Temple and Schur bounds for Cu₅ as a 5-site fragment of the face-centred cubic lattice

All 5 sites are Cu²⁺ (s = 1/2). H = Σ J Sᵢ·Sⱼ over 5 bonds (model values, cm⁻¹):
J = 40 on 1–3, 2–4, 3–4, 4–5
J = 35 on 1–4
Bound E(S), the lowest energy of total spin S, and find the ground state's spin.

Bounds are rounded outwards (lower ones down, upper ones up), and the squared elements w and the terms of Schur's sum are rounded up. Errors and differences come from the printed numbers.

With S(…) summing spins, H is H₀ = 40 S₁·S₃ + 40 S(1,2,3,5)·S₄ plus V = −5 S₁·S₄. If S(1,3), S(1,3,5) and S(1,2,3,5) have spins a, b and c, H₀ has Kambe's levels ε = 20 a(a+1) − 20 c(c+1) + 20 S(S+1) − 45. Also −5 S₁·S₄ ≥ −5×(1/2)×(1/2) = −1.25.

By Weyl, a sector's nth level is at least its nth ε − 1.25; ρ is this bound for n = 2. Its first Kambe state has ⟨H⟩ = η ≥ E, where each bond of V adds J × projection factors × the dot product of the groups it joins. V's squared elements w to other states follow from 6j symbols, and only nonzero ones are listed. Temple gives E ≥ η − Σw/(ρ − η) if η < ρ. The Schur complement gives E ≥ L if L < ρ and Σ w/(ε − 1.25 − L) ≤ η − L.

S = 1/2, 5 multiplets: (a, b, c) = (0, 1/2, 1) at ε = −70, (0, 1/2, 0) at −30, (1, 1/2, 1) at −30, (1, 3/2, 1) at −30, …
  η = −70 + 0 = −70, and ρ = −31.25.
  To (1, 1/2, 1) at −30: w = 5²×1/12 < 2.084
  To (1, 3/2, 1) at −30: w = 5²×1/24 < 1.042
  To (1, 1/2, 0) at 10: w = 5²×1/16 = 1.5625
  Temple: E ≥ −70 − 4.6885/38.75 ≥ −70.1210.
  Schur: L = −70.1003 works, as 2.084/38.8503 + 1.042/38.8503 + 1.5625/78.8503 ≤ 0.05365 + 0.02683 + 0.01982 = 0.1003 ≤ 0.1003.

S = 3/2, 4 multiplets: (a, b, c) = (1, 3/2, 2) at ε = −50, (0, 1/2, 1) at −10, (1, 1/2, 1) at 30, (1, 3/2, 1) at 30.
  η = −50 − 5×(1/4)×(−3/2) = −48.125, and ρ = −11.25.
  To (0, 1/2, 1) at −10: w = 5²×5/32 < 3.907
  To (1, 1/2, 1) at 30: w = 5²×5/96 < 1.303
  To (1, 3/2, 1) at 30: w = 5²×5/192 < 0.6511
  Temple: E ≥ −48.125 − 5.8611/36.875 ≥ −48.2840.
  Schur: L = −48.256 works, as 3.907/37.006 + 1.303/77.006 + 0.6511/77.006 ≤ 0.10558 + 0.01693 + 0.00846 = 0.13097 ≤ 0.131.

Diagonalization certifies −70.09283 ≤ E(1/2) ≤ −70.09282. Errors from that upper end, relative to η − E ≈ −70 + 70.09282 = 0.09282, with Schur and Ritz keeping the lowest Kambe states exactly:
  Weyl: ≥ −71.25 (1247%)
  Temple: ≥ −70.1210 (30%)
  1 state: ≥ −70.1003 (8.1%), ≤ −70 (100%)
  4 states: ≥ −70.09310 (0.30%), ≤ −70.0756 (19%)
Second-order perturbation theory, −70 − 2.084/40 − 1.042/40 − 1.5625/80 ≈ −70.0977, is too low by 5.3% of η − E.

For other spins Weyl gives E(5/2) ≥ 48.75 from (1, 3/2, 2). So S = 1/2 is lowest, by between −48.256 + 70.09282 = 21.83682 and −48.125 + 70.09283 = 21.96783 cm⁻¹.